Using the spin of an open shell in a 2-RDM bound: 6 electrons in 6 orbitals of SiC at 1.66 Å

SiC, with its nuclei 1.66 Å apart along z. We keep 6 electrons in 6 atom-centred combinations of ROHF/cc-pVTZ orbitals of the triplet, and freeze the other 14. They are 1 = s(Si), 2 = px(Si), 3 = px(C), 4 = sp(C), 5 = py(Si), 6 = py(C).

H = Σ h_pq E_pq + ½ Σ (pq|rs)(E_pq E_rs − δ_qr E_ps), where E_pq = a_p†a_q + b_p†b_q, and a and b annihilate up and down electrons. Our bounds are for this finite model, defined by these rounded integrals, with h_pq = h_qp, (pq|rs) = (qp|rs) = (rs|pq) and all others zero. All energies are in millihartree.
h11 = −1896, h22 = −1715, h33 = −2119, h44 = −2184, h55 = −1716, h66 = −2122, h14 = 89, h23 = −89, h56 = −97
(11|11) = 442, (11|22) = 363, (11|33) = 226, (11|44) = 219, (11|55) = 367, (11|66) = 227, (22|22) = 378, (22|33) = 273, (22|44) = 256, (22|55) = 337, (22|66) = 264, (33|33) = 584, (33|44) = 520, (33|55) = 261, (33|66) = 525, (44|44) = 602, (44|55) = 254, (44|66) = 520, (55|55) = 382, (55|66) = 271, (66|66) = 584
(12|12) = 69, (13|13) = 2, (14|14) = 3, (15|15) = 72, (16|16) = 2, (23|23) = 7, (24|24) = 7, (25|25) = 22, (26|26) = 1, (34|34) = 40, (35|35) = 1, (36|36) = 29, (45|45) = 6, (46|46) = 41, (56|56) = 7
(11|14) = −2, (11|23) = −10, (11|56) = −9, (22|14) = −12, (22|23) = 1, (22|56) = 2, (33|14) = −4, (33|23) = −7, (33|56) = −3, (44|23) = −11, (44|56) = −7, (55|14) = −12, (55|56) = 2, (66|14) = −4, (66|23) = −6, (66|56) = −2
(12|13) = −9, (12|24) = −11, (12|34) = −1, (14|23) = −3, (14|56) = −3, (15|16) = −9, (15|45) = −11, (15|46) = −1, (23|56) = 5, (24|34) = −4, (25|36) = 4, (26|35) = 1, (45|46) = −4

How cheaply can we narrow the window on the energy E of the lowest triplet, and how much comes from its spin alone? The variational 2-RDM (two-electron reduced density matrix) lower bound, or bootstrap, is a semidefinite program. Its unknowns are the one- and two-body moments (expectation values), and it minimizes ⟨H⟩ under conditions that the true state meets. The moments that it finds, the minimizer, need not be those of any state. They can be taken real, and averaged over spin rotations and the changes of orbitals' signs that leave H unchanged. For an open shell, averaging over rotations makes the program smaller but the bound weaker. We start with the sum rules ⟨N⟩ = 6, ⟨E_pq N⟩ = 6⟨E_pq⟩ and ⟨S²⟩ = 2, and with ⟨O†O⟩ ≥ 0 for every O that removes two electrons (the P condition), adds two (Q) or moves one (G). Our plan from the start is to take the state with Sz = S in place of the average over rotations. In the first step we compare that with some cheap conditions, and then we set a target for the gap. At each later step we try further conditions, going on to larger ones, up to a limit, if none gains much. We shortlist them by their results, and from that list keep the cheapest that meets the target, or else the cheapest that gains at least half as much as the best.

For orbital 1, say, α1 = a1†a1, β1 = b1†b1, α1′ = 1 − α1, n1 = E11, q1 = n1 − 1, S1 is its spin, and s1 and d1 project on single and double occupation. A configuration lists the number of electrons in each orbital. The upper bound comes from a trial state, here the lowest triplet eigenvector, at −7452.63. Its main configurations, with their weights rounded down, are 211101 48.3%, 202101 13.9%, 211110 11.4%, 202110 10.5%, 220101 7.1%, 111201 2.1%. Numbers are computed in floating point unless they are called proved. Proved bounds are rounded outwards. Unproved energies and gains can be off by 1 in their last digit, as we round them so that they add up. Working uses the printed numbers, an expectation value given without working uses the unrounded moments, and a 0 may be a small number rounded.

Step 1. P, Q and G give −7481.42, which leaves a gap of 28.79. We show a few of the moments, rounded, in units of 10⁻³. We mostly pick ones that differ a lot from the trial state's, or that a test below depends on.
moment | meaning | trial state | minimizer
n5 | electrons in py(Si) | 282 | 571
q3 | excess electrons in px(C) | 165 | −35
q6 | excess electrons in py(C) | −258 | −88
n5q6 | electrons in py(Si) times excess electrons in py(C) | −258 | −251
S5·S6 | spin correlation of py(Si) and py(C) | 0 | −238
E56 | an electron from py(C) to py(Si) | 410 | 607
E21² | a pair from s(Si) to px(Si) | −50 | −170
Against the trial state, the minimizer changes the terms of H that move no electrons by −16.5. Among the others, it saves most on moving an electron from py(C) to py(Si) (−45.8).

To find the numbered tests, we scan thousands of simple inequalities at the minimizer, and pick a few that it breaks, favouring short ones with a large estimated gain.

(1) X = n5 + q6, the electrons in py(Si) and py(C) less 1, takes integer values, so X² ≥ X.
⟨X⟩ = ⟨n5 + q6⟩ = 571 + (−88) = 483
⟨X²⟩ = ⟨1 + n5 + 2 d5 − s6 + 2 n5q6⟩ = 1000 + 571 + 2(32) − 727 + 2(−251) = 406
⟨½X(X − 1)⟩ = ½(406) − ½(483) = −38.5, which is impossible. The trial state gives 12.2. Mixing in 38.5/50.7 ≈ 76% of the trial state would repair it, so alone it can close at most that much of the gap.

Erdahl's T2 condition is ⟨O†O + OO†⟩ ≥ 0 for any sum O of products of a creator followed by two annihilators. The three-body terms cancel.
(2) This tests the amplitude for moving an electron from px(Si) to px(C) with the T2 operators u = a2†a5a6, v = a3†a5a6 and w = b3†a5b6, writing (u,v) for ⟨u†v + vu†⟩.
(u,u) = ⟨α2′α5α6 + α2α5′α6′⟩ = ⟨¼ + ¼ q2 − ¼ q6 − ¼ q2n5 − ¼ q2q6 + ¼ n5q6 − ⅓ S2·S5 − ⅓ S2·S6 + ⅓ S5·S6⟩ = 250 + ¼(−375) − ¼(−88) − ¼(−290) − ¼(81) + ¼(−251) − ⅓(48) − ⅓(−50) + ⅓(−238) ≈ 89
(v,v) = ⟨α3′α5α6 + α3α5′α6′⟩ = ⟨¼ + ¼ q3 − ¼ q6 − ¼ q3n5 − ¼ q3q6 + ¼ n5q6 − ⅓ S3·S5 − ⅓ S3·S6 + ⅓ S5·S6⟩ = 250 + ¼(−35) − ¼(−88) − ¼(25) − ¼(−99) + ¼(−251) − ⅓(−46) − ⅓(88) + ⅓(−238) ≈ 126
(w,w) = ⟨β3′α5β6 + β3α5′β6′⟩ = ⟨¼ + ¼ q3 − ¼ q6 − ¼ q3n5 − ¼ q3q6 + ¼ n5q6 + ⅓ S3·S5 − ⅓ S3·S6 − ⅓ S5·S6⟩ = 250 + ¼(−35) − ¼(−88) − ¼(25) − ¼(−99) + ¼(−251) + ⅓(−46) − ⅓(88) − ⅓(−238) ≈ 254
(u,v) = ⟨a3†a2 − a3†a2α5 − a3†a2α6⟩ = ⟨⅓ E32 − ⅙ E32n5 − ⅙ E32q6 + ⅙ E52E35 + ⅙ E62E36⟩ = ⅓(659) − ⅙(271) − ⅙(−95) + ⅙(−150) + ⅙(−286) ≈ 118
(u,w) = ⟨a6†b3†b6a2⟩ = ⟨⅙ E32 + ⅙ E32q6 + ⅓ E62E36⟩ = ⅙(659) + ⅙(−95) + ⅓(−286) ≈ −1.3
(v,w) = ⟨a3†b6†b3a6⟩ = ⟨−⅔ S3·S6⟩ = −⅔(88) ≈ −59
For O = 6u − 5v − w, (O,O) = 36(89) + 25(126) + 254 − 60(118) − 12(−1.3) + 10(−59) ≈ −1046, which is impossible. The trial state gives 1948.

T1 is like T2, but for products of three annihilators. Braces limit O to some orbitals. Three sets in braces give the orbitals for each of O's three factors. We can ask that a few orbitals have a positive reduced density matrix, with only the electron numbers and spins that the other orbitals can complete. Its higher moments are new unknowns, shared with any other condition on those orbitals.
A condition's cost is its number of Lagrange multipliers: one for an equation or inequality, and r(r + 1)/2 for each spin block with r rows, which makes 2034 for P, Q and G. Its least eigenvalue is that of its matrix at the current minimizer, in the moments' units, with a row for each distinct product of operators. Its gain is the rise in the bound when we add it and solve again. A density matrix has a row for each allowed state. Higher moments are chosen to make the least eigenvalue as large as possible, even where kept conditions share them.
Instead of averaging over rotations, we can take the member |ψ⟩ of the multiplet with Sz = S. Its up and down moments are then separate unknowns, the sum rules say that N↑ − 4, N↓ − 2 and S₊ = Σ a_p†b_p annihilate it, and each block has one change in Sz instead of one spin.
To search for good orbitals for a type of condition, we estimate the gains of many choices, solve with up to three of the most promising, and list the best. Other candidates may just take the orbitals of a numbered test. In all we solve with 13 conditions, and list 9.
condition | cost | least eigenvalue | gain
(1) alone | 1 | – | 0.66
(2) with any coefficients | 6 | −17 | 0.85
T2 on {2,3}†{5}{6} | 13 | −22 | 1.02
(1) for every choice of orbitals | 15 | – | 0.92
density matrix of {2,3,4} | 103 | −2.5 | 3.55
T1 on {1,4,5,6} | 220 | −42 | 6.19
density matrices of {1,2,4}, {1,4,5} and {2,3,4} | 309 | −2.5 | 7.03
T1 on {2,5}{2,3,6}{1,2,3,4,5} | 846 | −34 | 8.14
P, Q and G for Sz = S | 5772 | – | 20.00
Taking Sz = S gains most in this table, but we put a low cap on the others' cost. Adding all of T1 instead would gain 16.36 at a cost of 2695. As planned, we take Sz = S from now on, and the gap falls to 8.79. We set a target of 1.

Step 2. The unit is now 10⁻⁴.
moment | meaning | trial state | minimizer
q6 | excess electrons in py(C) | −2577 | −1256
s3 | px(C) singly occupied | 6485 | 7069
α3 − β3 | spin density of px(C) | 1731 | 3541
α6 − β6 | spin density of py(C) | 7334 | 5654
S5·S6 | spin correlation of py(Si) and py(C) | 0 | −1517

(3) X = α5 + β5 + α6 + β6 − α1′ − 1 takes integer values, so X(X − 1) ≥ 0.
⟨½X(X − 1)⟩ = ⟨1 + 2 α1′ − α5 − β5 − α6 − β6 − α1′α5 − α1′β5 − α1′α6 − α1′β6 + α5β5 + α5α6 + β5α6 + α5β6 + β5β6 + α6β6⟩ = 10000 + 2(250) − 2999 − 1685 − 7199 − 1545 − 203 − 227 − 210 − 26 + 380 + 198 + 1407 + 786 + 0 + 687 = −136, which is impossible. The trial state gives 35.

(4) This tests the amplitude for moving two electrons from s(Si) to px(Si) and px(C) with the T1 operators u = a2a3b3 and v = a1b1a3.
(u,u) = ⟨α2α3β3 + α2′α3′β3′⟩ = ⟨1 − α2 − α3 − β3 + α2α3 + α2β3 + α3β3⟩ = 10000 − 3233 − 6952 − 3412 + 185 + 1708 + 1647 = −57, which is already impossible
(v,v) = ⟨α1β1α3 + α1′β1′α3′⟩ = ⟨α3 + α1′β1′ − α1′α3 − β1′α3⟩ = 6952 + 245 − 197 − 553 = 6447
(u,v) = ⟨−a2†b3†b1a1⟩ = −335
For O = 17u + v, (O,O) = 289(−57) + 6447 + 34(−335) = −21416, which is impossible. The trial state gives 6154.

(5) This tests the amplitude for moving two electrons from px(Si) and py(C) to px(C) and py(Si) with the T2 operators u = a3†a6b6 and v = a2†a5b6.
(u,u) = ⟨α3′α6β6 + α3α6′β6′⟩ = ⟨α3 − α3α6 − α3β6 + α6β6⟩ = 6952 − 4850 − 1033 + 687 = 1756
(v,v) = ⟨α2′α5β6 + α2α5′β6′⟩ = ⟨α2 − α2α5 − α2β6 + α5β6⟩ = 3233 − 883 − 654 + 786 = 2482
(u,v) = ⟨−a3†a5†a6a2⟩ = −2146
For O = 7u + 6v, (O,O) = 49(1756) + 36(2482) + 84(−2146) = −4868, which is impossible. The trial state gives 5965. So alone it can close at most 4868/10833 ≈ 45% of the gap.

T2′ extends T2 by letting each of its two squares add its own single annihilators, on any of the same orbitals, to O. Spin-resolved P, Q and G count only the part of O|ψ⟩ whose spin equals its Sz = M ≥ 0. With O′ = [S₊, O] and O″ = [S₊, O′], its squared norm is ⟨O†O⟩ − ⟨O′†O′⟩/(2M + 2) + ⟨O″†O″⟩/(2(2M + 2)(2M + 3)).
We solve with 16 conditions, and list 12.
condition | cost | least eigenvalue | gain
(5) alone | 1 | – | 0.11
(5) with any coefficients | 3 | −58 | 0.11
T1 on {3}{1,2}{1,3} | 44 | −73 | 0.32
T1 on {1,2,3} | 92 | −108 | 0.48
T2 on {5,6}†{2,3}{2,3} | 116 | −136 | 0.80
T2′ on {2,3}†{3}{2,3} | 162 | −8.2 | 0.02
density matrix of {1,5,6} | 205 | – | 0.77
T1 on {2,3}{5,6}{1,2,3} | 548 | −145 | 1.72
T1 on {1,2,3,4} | 620 | −111 | 1.64
spin-resolved Q | 906 | −8.0 | 0.08
spin-resolved P | 906 | −11 | 0.02
spin-resolved G | 3960 | −46 | 0.66
We keep T1 on {2,3}{5,6}{1,2,3}, and the gap falls to 7.07.

Step 3.
moment | meaning | trial state | minimizer
q2 | excess electrons in px(Si) | −1608 | −2945
q6 | excess electrons in py(C) | −2577 | −1408
α3 − β3 | spin density of px(C) | 1731 | 3377
α6 − β6 | spin density of py(C) | 7334 | 5874
S5·S6 | spin correlation of py(Si) and py(C) | 0 | −1327

(6) This tests the amplitude for moving two electrons from px(Si) and py(C) to px(C) and py(Si) with the T2 operators u = a3†a6b6, v = a2†a5b6, w = a2†a5b5 and x = a3†b5a6.
(u,u) = ⟨α3′α6β6 + α3α6′β6′⟩ = ⟨α3 − α3α6 − α3β6 + α6β6⟩ = 1790
(v,v) = ⟨α2′α5β6 + α2α5′β6′⟩ = ⟨α2 − α2α5 − α2β6 + α5β6⟩ = 2450
(w,w) = ⟨α2′α5β5 + α2α5′β5′⟩ = ⟨α2 − α2α5 − α2β5 + α5β5⟩ = 2361
(x,x) = ⟨α3′β5α6 + α3β5′α6′⟩ = ⟨α3 − α3β5 − α3α6 + β5α6⟩ = 2107
(u,v) = ⟨−a3†a5†a6a2⟩ = −2166
(u,w) = 0
(u,x) = ⟨b5†b6α3 − b5†b6α6⟩ = 138
(v,w) = ⟨−b5†b6α2 + b5†b6α5⟩ = −3
(v,x) = 0
(w,x) = ⟨a3†a5†a6a2⟩ = 2166
For O = 7u + 6v + 3w − 3x, (O,O) = 49(1790) + 36(2450) + 9(2361) + 9(2107) + 84(−2166) + 42(0) − 42(138) + 36(−3) − 36(0) − 18(2166) = −10714, which is impossible. The trial state gives 9291. So alone it can close at most 10714/20005 ≈ 54% of the gap.

(7) X = α5 + α6 + β6 − 1 takes integer values, so X(X − 1) ≥ 0.
⟨½X(X − 1)⟩ = ⟨1 − α5 − α6 − β6 + α5α6 + α5β6 + α6β6⟩ = 10000 − 2949 − 7233 − 1359 + 182 + 669 + 602 = −88, which is impossible. The trial state gives 9.3.

We solve with 19 conditions, and list 12. From a long list like this one we also drop some at random, but never the best of all.
condition | cost | least eigenvalue | gain
(6) alone | 1 | – | 0.20
(7) alone | 1 | – | 0.29
density matrix of {5,6} | 26 | – | 0.30
T1 on {4,5,6} | 92 | −112 | 0.44
T1 on {6}{1,4,5}{1,4,5,6} | 252 | −117 | 0.66
T1 on {1,2,3,4} | 620 | −115 | 1.18
density matrices of {1,2,4}, {2,3,5}, {2,3,6} and {4,5,6} | 820 | – | 1.62
spin-resolved Q | 906 | −8.7 | 0.11
spin-resolved P | 906 | −11 | 0.04
T2′ on {5,6}†{2,3,4}{2,3,4} | 1232 | −111 | 0.51
T2 on {5,6}†{2,3}{1,2,3,4} | 1300 | −110 | 1.06
spin-resolved G | 3960 | −62 | 0.37
We keep T1 on {1,2,3,4}, and the gap falls to 5.89.

Step 4.
moment | meaning | trial state | minimizer
α3 − β3 | spin density of px(C) | 1731 | 3130
α6 − β6 | spin density of py(C) | 7334 | 5993
S2·S3 | spin correlation of px(Si) and px(C) | −4633 | −3549
S5·S6 | spin correlation of py(Si) and py(C) | 0 | −1193
E56 | an electron from py(C) to py(Si) | 4096 | 5158
Against the trial state, the minimizer changes the terms of H that move no electrons by −3.0. Among the others, it saves most on moving an electron from py(C) to py(Si) (−24.6).

We solve with 20 conditions, and list 12.
condition | cost | least eigenvalue | gain
T1 on {5}{1,4}{2,3} | 176 | −55 | 0.26
density matrix of {1,2,4} | 205 | – | 0.28
T2 on {2,3}†{2,3}{5,6} | 672 | −53 | 0.20
density matrices of {1,2,4}, {2,3,5}, {2,3,6} and {4,5,6} | 820 | – | 0.85
spin-resolved Q | 906 | −13 | 0.09
spin-resolved P | 906 | −11 | 0.01
T2′ on {2,3}†{2,3}{5,6} | 1128 | −53 | 0.20
T2 on {2,3,5,6}†{2,3,5}{2,3,5} | 2508 | −35 | 0.18
T1 on {1,2,3,5,6} | 2660 | −79 | 0.96
spin-resolved G | 3960 | −37 | 0.26
T2 on {2,3,5,6} | 8432 | −87 | 1.34
all of T1 | 8610 | −118 | 3.31
We keep all of T1, and the gap falls to 2.58.

Step 5.
moment | meaning | trial state | minimizer
q2n5 | excess electrons in px(Si) times electrons in py(Si) | −1023 | −2150
α3 − β3 | spin density of px(C) | 1731 | 2893
α6 − β6 | spin density of py(C) | 7334 | 6236
S5·S6 | spin correlation of py(Si) and py(C) | 0 | −943
E56 | an electron from py(C) to py(Si) | 4096 | 4983

(8) X = β2 + β3 + β5 − α1′ takes integer values, so X(X − 1) ≥ 0.
⟨½X(X − 1)⟩ = ⟨α1′ − α1′β2 − α1′β3 − α1′β5 + β2β3 + β2β5 + β3β5⟩ = 166 − 114 − 46 − 129 + 1 + 87 + 23 = −12, which is impossible. The trial state gives 2.5. So alone it can close at most 12/14.5 ≈ 83% of the gap.

condition | cost | least eigenvalue | gain
(8) alone | 1 | – | 0.01
spin-resolved Q | 906 | −2.3 | 0.01
spin-resolved P | 906 | −0.53 | 0.00
spin-resolved G | 3960 | −30 | 0.18
T2′ on {2,3,5,6} | 9912 | −36 | 0.36
T2′ on {1,2,4,6}†{1,2,3}{1,2,3,4,6} | 18362 | −55 | 0.34
T2′ on {1,2,3,4,5,6}†{1,3,5,6}{1,2,3,5,6} | 50532 | −88 | 1.43
We keep T2′ on {1,2,3,4,5,6}†{1,3,5,6}{1,2,3,5,6}, and the gap falls to 1.15.

Step 6.
moment | meaning | trial state | minimizer
n5 | electrons in py(Si) | 2821 | 3316
α3 − β3 | spin density of px(C) | 1731 | 2158
α6 − β6 | spin density of py(C) | 7334 | 6888
S5·S6 | spin correlation of py(Si) and py(C) | 0 | −360
E56 | an electron from py(C) to py(Si) | 4096 | 4429

condition | cost | least eigenvalue | gain
spin-resolved P | 906 | −0.01 | 0.00
spin-resolved Q | 906 | −0.85 | 0.01
spin-resolved G | 3960 | −1.2 | 0.03
T2′ on {2,3,5,6} | 9912 | 2.2 | 0.00
T2′ on {1,2,3,4,5}†{1,2,5,6}{1,2,3,4,5} | 61376 | −20 | 0.42
The last addition has cut the gain of T2′ on {2,3,5,6} from 0.36 to 0.00. We keep T2′ on {1,2,3,4,5}†{1,2,5,6}{1,2,3,4,5}, and the gap falls to 0.73.

That meets the target. All three spin-resolved conditions, in place of our additions, would leave 8.05. Leaving out each addition in turn would lose 0.00, 0.00, 0.25, 0.06 and 0.42. So T2′ on {1,2,3,4,5,6}†{1,3,5,6}{1,2,3,5,6}, the costliest that the target can spare, could now be dropped, which would save 50532 and leave a gap of 0.79. For comparison, P, Q and G for Sz = S would leave 2.58 with all of T1 at a cost of 8610, or 0.45 with all of T2′ at a cost of 109632.

For the conditions that we kept, the Lagrange multipliers write H as a constant plus terms with nonnegative expectation values (a sum-of-squares certificate, too long to print). Rounding them and the trial state, checking in exact arithmetic and rounding the result outwards proves −7453.37 ≤ E ≤ −7452.63.
Evaluating the certificate in the trial state shows where the remaining gap is, rounded so as to add up: 0.03 in P, 0.03 in Q, 0.22 in G, 0.07 in all of T1, 0.09 in T2′ on {1,2,3,4,5,6}†{1,3,5,6}{1,2,3,5,6} and 0.29 in T2′ on {1,2,3,4,5}†{1,2,5,6}{1,2,3,4,5}. The other conditions have under 0.01 each.